One hole at infinite repulsion on a graph of six sites and eleven bonds

Five electrons, at most one to a site, move with the hopping T for each spin, whose one-particle matrix is also called T. For this Hamiltonian H, enclose the lowest eigenvalue E₀, and compare it with the fully polarized states, for
  (a) T = (c₁†c₂ + c₁†c₃ + 2c₁†c₄ + 2c₂†c₃ + c₂†c₄ + c₂†c₅ + c₃†c₄ + c₃†c₅ + c₄†c₅ + 2c₄†c₆ + c₅†c₆ + h.c.)
  (b) T = (2c₁†c₂ + 2c₁†c₃ + c₁†c₄ + 2c₂†c₃ + 3c₂†c₄ + 2c₂†c₅ + 3c₃†c₄ + 2c₃†c₅ + c₄†c₅ + 3c₄†c₆ + 3c₅†c₆ + h.c.)
  (c) T = (3c₁†c₂ + 3c₁†c₃ + 2c₁†c₄ + 3c₂†c₃ + 2c₂†c₄ + 2c₂†c₅ + 2c₃†c₄ + 2c₃†c₅ + c₄†c₅ + 3c₄†c₆ + 2c₅†c₆ + h.c.)
  (d) T = (c₁†c₂ + c₁†c₃ + 3c₁†c₄ + 3c₂†c₃ + c₂†c₄ + 3c₂†c₅ + c₃†c₄ + 3c₃†c₅ + 2c₄†c₅ + 3c₄†c₆ + 3c₅†c₆ + h.c.)

Bounds are rounded outwards (lower ones down, upper ones up). Percentages come from the rounded numbers as printed.

(a) Split a state by the hole's site. Each hop maps one part unitarily onto another, so by Cauchy–Schwarz the energy is at least that of one particle whose amplitudes are the parts' norms, with every hopping negative (Nagaoka). For a positive vector, the least ratio of image to vector bounds that matrix from below. The negative hoppings map (18, 20, 20, 24, 16, 13) to (−88, −98, −98, −118, −77, −64), so E₀ ≥ −64/13 ≥ −4.9231.

Among polarized electrons the hole moves with −T. Here −T already has only negative hoppings, so a polarized state is a ground state. The amplitudes (5, 6, 6, 7, 5, 4) go to (−26, −29, −29, −35, −23, −19), and ⟨H⟩ = −914/187 ≤ −4.8877.

Hence −4.9231 ≤ E₀ ≤ −4.8877, a gap of 0.72% of the trial energy's depth below the spectrum's mean (at 0). Numerically (uncertified) E₀ ≈ −4.8943, so the lower bound has 81% of the slack.

(b) The negative hoppings map (9, 14, 14, 16, 12, 10) to (−72, −118, −118, −135, −102, −84), so E₀ ≥ −17/2 = −8.5.

Here −T already has only negative hoppings, so a polarized state is a ground state. The amplitudes (4, 7, 7, 8, 6, 5) go to (−36, −58, −58, −67, −51, −42), and ⟨H⟩ = −2008/239 ≤ −8.4016.

Hence −8.5 ≤ E₀ ≤ −8.4016, a gap of 1.2% of the trial energy's depth below the spectrum's mean (at 0). Numerically E₀ ≈ −8.4047, so the lower bound has 97% of the slack.

(c) The negative hoppings map (17, 19, 19, 17, 13, 9) to (−148, −168, −168, −150, −111, −77), so E₀ ≥ −168/19 ≥ −8.8422.

Here −T already has only negative hoppings, so a polarized state is a ground state. The amplitudes (8, 9, 9, 8, 6, 4) go to (−70, −79, −79, −70, −52, −36), and ⟨H⟩ = −2998/342 = −1499/171 ≤ −8.7660.

Hence −8.8422 ≤ E₀ ≤ −8.7660, a gap of 0.87% of the trial energy's depth below the spectrum's mean (at 0). Numerically E₀ ≈ −8.7664, so the lower bound has over 99% of the slack.

(d) The negative hoppings map (11, 18, 18, 19, 23, 15) to (−93, −153, −153, −160, −191, −126), so E₀ ≥ −17/2 = −8.5.

Here −T already has only negative hoppings, so a polarized state is a ground state. The amplitudes (3, 5, 5, 5, 6, 4) go to (−25, −41, −41, −43, −52, −33), and ⟨H⟩ = −1144/136 = −143/17 ≤ −8.4117.

Hence −8.5 ≤ E₀ ≤ −8.4117, a gap of 1.0% of the trial energy's depth below the spectrum's mean (at 0). Numerically E₀ ≈ −8.4157, so the lower bound has 95% of the slack.